Cluster expansion of a lattice gas on the rectangular lattice: how to share the energy among clusters

The infinite rectangular lattice consists of the integer points (x, y), with metric R² = x² + 2y². Each site has an occupation n = 0 or 1, and H = Σ V nᵢnⱼ + Σ W nᵢnⱼnₖ − Σ μ nᵢ, counting each pair once, with couplings labelled by symmetry class. W acts on every image of the right triangle (0,0), (1,0), (0,1) (4 per site).

class | R² | example | pairs per site
1 | 1 | (0,0) to (1,0) | 1
2 | 2 | (0,0) to (0,1) | 1

Bound the ground-state energy per site, E₀, for (V₁, V₂, W, μ) = (4, 2, 1, 18), (5, 1, 1, 5) and (3, −2, 1, 7).

With spatial averages θ = ⟨n⟩, P = ⟨nᵢnⱼ⟩ and T = ⟨nᵢnⱼnₖ⟩, the energy per site is E = V₁P₁ + V₂P₂ + 4WT − μθ. If a cluster's energy ε averages to E over its symmetry images, then E₀ ≥ min ε. Equal shares divide each coefficient by the number of such terms in the cluster. Optimized shares, from a linear program, move weight between terms that are congruent under the lattice's symmetries. Consistent marginals also allow differences of congruent products that are not in H, which average to zero too. Every bound is checked exactly on all states. The clusters need not be nested, and a site's letter also stands for its value.

sites | cluster | terms in θ, P₁, P₂, T | states up to symmetry
4 | a (0,0), b (1,0), c (0,1), d (1,1) | 4, 2, 2, 4 | 7
6 | a (0,0), b (1,0), c (2,0), d (0,1), e (1,1), f (2,1) | 6, 4, 3, 8 | 24
8 | a (0,−1), b (1,−1), c (0,0), d (1,0), e (0,1), f (1,1), g (0,2), k (1,2) | 8, 4, 6, 12 | 76
9 | a (0,0), b (1,0), c (2,0), d (0,1), e (1,1), f (2,1), g (0,2), k (1,2), l (2,2) | 9, 6, 6, 16 | 168
12 | a (−1,0), b (0,0), c (1,0), d (2,0), e (−1,1), f (0,1), g (1,1), k (2,1), l (−1,2), m (0,2), o (1,2), p (2,2) | 12, 9, 8, 24 | 1120

The 4-site cluster can be checked by hand. The table below lists its states up to symmetry, with their sums of the terms in θ, P₁, P₂, T, and their energies.
For (4, 2, 1, 18), equal shares for (θ, P₁, P₂, T) are (−9/2, 2, 1, 1), which gives ε₁ ≥ −19/2.
For (5, 1, 1, 5), equal shares are (−5/4, 5/2, 1/2, 1), which gives ε₂ ≥ −5/2.
For (3, −2, 1, 7), equal shares are (−7/4, 3/2, −1, 1), which gives ε₃ ≥ −9/2.

abcd | sums of its terms | 2ε₁ | 4ε₂ | 4ε₃
0000 | 0, 0, 0, 0 | 0 | 0 | 0
0001 | 1, 0, 0, 0 | −9 | −5 | −7
0011 | 2, 1, 0, 0 | −14 | 0 | −8
0101 | 2, 0, 1, 0 | −16 | −8 | −18
0110 | 2, 0, 0, 0 | −18 | −10 | −14
0111 | 3, 1, 1, 1 | −19 | 1 | −15
1111 | 4, 2, 2, 4 | −16 | 20 | −8

For (4, 2, 1, 18), take vacancies only where 2x + y ≡ 0 mod 4 (4-site cell). Its moments (θ, P₁, P₂, T) are (3/4, 1/2, 1/2, 1/4), so E₀ ≤ −19/2. The table gives a lowest state of each cluster under equal shares, and its lower bounds. Gaps, in brackets, are relative to the ordering energy (a uniformly random configuration’s energy minus this one’s), −7 + 19/2 = 5/2. Consistent marginals gain nothing over optimized shares on these clusters. An entry “same” repeats the bound to its left.

sites | lowest state | equal | optimized
4 | 0111 | −19/2 | same
6 | 101101 | −32/3 (47%) | −19/2
8 | 11011011 | −61/6 (27%) | −19/2
9 | 111101111 | −11 (60%) | −19/2
12 | 111110011111 | −32/3 (47%) | −19/2

So E₀ = −19/2. On 6 sites equal shares pick 101101, which, averaged over the cluster's symmetries, gives ⟨be⟩ = 0 but ⟨ad⟩ = 1, although these are congruent.

For (5, 1, 1, 5), take particles only where x + y ≡ 0 mod 2 (2-site cell). Its moments are (1/2, 0, 0, 0), so E₀ ≤ −5/2. Gaps, in brackets, are relative to the ordering energy, −1/2 + 5/2 = 2. Consistent marginals gain nothing over optimized shares on these clusters.

sites | lowest state | equal | optimized
4 | 0110 | −5/2 | same
6 | 101101 | −8/3 (8.3%) | −5/2
8 | 01100110 | −5/2 | same
9 | 101010101 | −25/9 (14%) | −5/2
12 | 010110100101 | −5/2 | same

So E₀ = −5/2.

For (3, −2, 1, 7), take particles only where x ≡ 0 mod 2 (2-site cell). Its moments are (1/2, 0, 1/2, 0), so E₀ ≤ −9/2. Gaps, in brackets, are relative to the ordering energy, −11/4 + 9/2 = 7/4. Consistent marginals gain nothing over optimized shares on these clusters.

sites | lowest state | equal | optimized
4 | 0101 | −9/2 | same
6 | 101101 | −6 (86%) | −9/2
8 | 01010101 | −9/2 | same
9 | 101101101 | −6 (86%) | −9/2
12 | 101110011011 | −14/3 (9.5%) | −9/2

So E₀ = −9/2.

The linear programs for the two largest clusters took 0.07 s on 9 sites and 0.6 s on 12 sites.